Zero-point energy of ¹²⁰Sn³¹P from local energies

The ²Π state of ¹²⁰Sn³¹P, not rotating and with electron spin ignored, is modelled in cm⁻¹ on the whole line by

H = −1.342 d²/dx² + V, V = 29900y² − 100y³ + 600y⁴, y = 1 − e⁻ˣ < 1.

Here x = 1.4(r − 2.356) for a bond length r in Å, and the reduced mass 24.615 u gives the kinetic coefficient K = 1.342. V was fitted to CCSD(T)/def2-TZVPP energies from 2.14 to 2.67 Å (rms error 5 cm⁻¹ about its unrounded minimum) and made to keep a single well outside that range; the rounded numbers define H.

Enclose the lowest eigenvalue E₀, and test the spectroscopic formulas for ¹²⁰Sn³¹P against it. All claims are about this model, not about experiment.

Bounds, including any figure marked "at least", are rounded outwards (lower ones down, upper ones up). Slacks and percentages come from the printed numbers.

Expanding, V = 29900(x² − 1.003x³ + 0.6084x⁴ + …). Perturbation theory then gives levels Y₀₀ + ωₑ(v + ½) − ωₑxₑ(v + ½)², with ωₑ = 2√(1.342·29900) = 400.6285062, ωₑxₑ = 1.3083659 and Dunham's constant Y₀₀ = 0.0106564.

A Morse curve D(y − η)² has levels (2v + 1)√(KD)(1 − η) − K(v + ½)². With D = 29899 and η = 5×10⁻⁶, V minus that curve is about −7.475×10⁻⁷ + 0.299y + y² − 100y³ + 600y⁴, which is at least −0.006 (lowest at y = −0.026). So

E₀ ≥ √(1.342·29899)·0.999995 − 1.342/4 − 0.006 ≥ 199.968.

For A = d/dx + W(y), H = K A†A + U with U = V − KW² + K(1 − y)dW/dy, so E₀ ≥ min U. A linear W repeats the Morse comparison. A term wy² in W would cancel the −100y³ at w ≈ −0.250, and keeps U bounded below for |w| < √(600/1.342) = 21.1. Take

W = −0.50167 + 149.276y − 0.25y²,
U ≈ 199.9906 − 0.001903y − 3.887y² + 0.1642y³ + 599.9y⁴.

U has minima 199.9844 at y = −0.057 and 199.9843 at y = 0.057, so E₀ ≥ 199.984. That removes 54% of the Morse bound's slack. It is still 0.014 under the best upper bound below, 199.9977674. In an uncertified grid solution the discarded K⟨A†A⟩ accounts for under 10⁻⁵ cm⁻¹, and the rest is the mean of U above the bound.

From above, take φ = exp(−148.8x − 149.3e⁻ˣ). Integrating by parts, 298.6⟨yⁿ⁺¹⟩ = (1 − n)⟨yⁿ⟩ + n⟨yⁿ⁻¹⟩, so ⟨y⟩ = 0.003349, ⟨y²⟩ = 0.003348961822, ⟨y³⟩ = 1.1216×10⁻⁵ and ⟨y⁴⟩ = 3.35715×10⁻⁵. The kinetic energy is 1.342·148.8/2, and

E₀ ≤ ⟨H⟩ ≈ 99.8448000 + 100.1339585 − 0.0011216 + 0.0201429, at most 199.997780.

The local energy Hφ/φ ≈ 200.025 − 13.84y² − 100y³ + 600y⁴ has variance σ² = 0.0078811. Also V ≥ 29900y² − 1, which puts E₁ above 596.9. Temple's inequality, E₀ ≥ ⟨H⟩ − σ²/(E₁ − ⟨H⟩), then lowers ⟨H⟩ by 0.0078811/(596.9 − 199.997780) ≈ 0.0000199, to E₀ ≥ 199.997759.

Now multiply φ by a polynomial F(y). Any positive ψ gives Barta's bound E₀ ≥ min Hψ/ψ, which is the factorization with W = −ψ′/ψ; a linear program chooses F for it. Temple's bound uses the F of lowest energy (Ritz's). Each slack is the distance below 199.9977674, relative to the anharmonic shift |E₀ − ωₑ/2| = 0.316.

degree ≤ | Barta | slack | Temple | slack | Ritz (upper) | time
0 | 199.62 | 120% | 199.997759 | 0.0027% | 199.997780 | 200 ms
2 | 199.964 | 11% | 199.9977597 | 0.0024% | 199.9977705 | 400 ms
4 | 199.986 | 3.7% | 199.9977673 | 3.2×10⁻⁵% | 199.9977674 | 500 ms
6 | 199.99766 | 0.034% | 199.9977673 | 3.2×10⁻⁵% | 199.9977674 | 800 ms
8 | 199.9977660 | 0.00044% | 199.9977673 | 3.2×10⁻⁵% | 199.9977674 | 1.3 s

Barta's certificate for degree ≤ 4 is F = 1 + 0.00171y + 0.013y² + 0.095y³ + 0.02y⁴. Its local energy dips to 199.9860 at y = −0.055 and 199.9861 at y = 0.052, while φ has an rms width of 0.058 in y. Sturm's theorem shows that neither F nor (H − 199.986)(Fφ)/φ has a root with y ≤ 1.

Barta's bound passes Temple's for φ alone at degree 8. For ¹²⁰Sn³¹P the best enclosure is 199.9977673 ≤ E₀ ≤ 199.9977674 cm⁻¹. Hence ωₑ/2 = 200.314 is too high by at least 0.31, ωₑ/2 − ωₑxₑ/4 = 199.9872 is too low by at least 0.010 and ωₑ/2 − ωₑxₑ/4 + Y₀₀ = 199.9978180 is too high by at least 5.0×10⁻⁵.

Gaps and ratios use the printed bounds unless stated. Intermediate decimals and uncertified values are each rounded from full precision. The final lower bound is the table's at degree 4, and the worked certificates are lower rungs.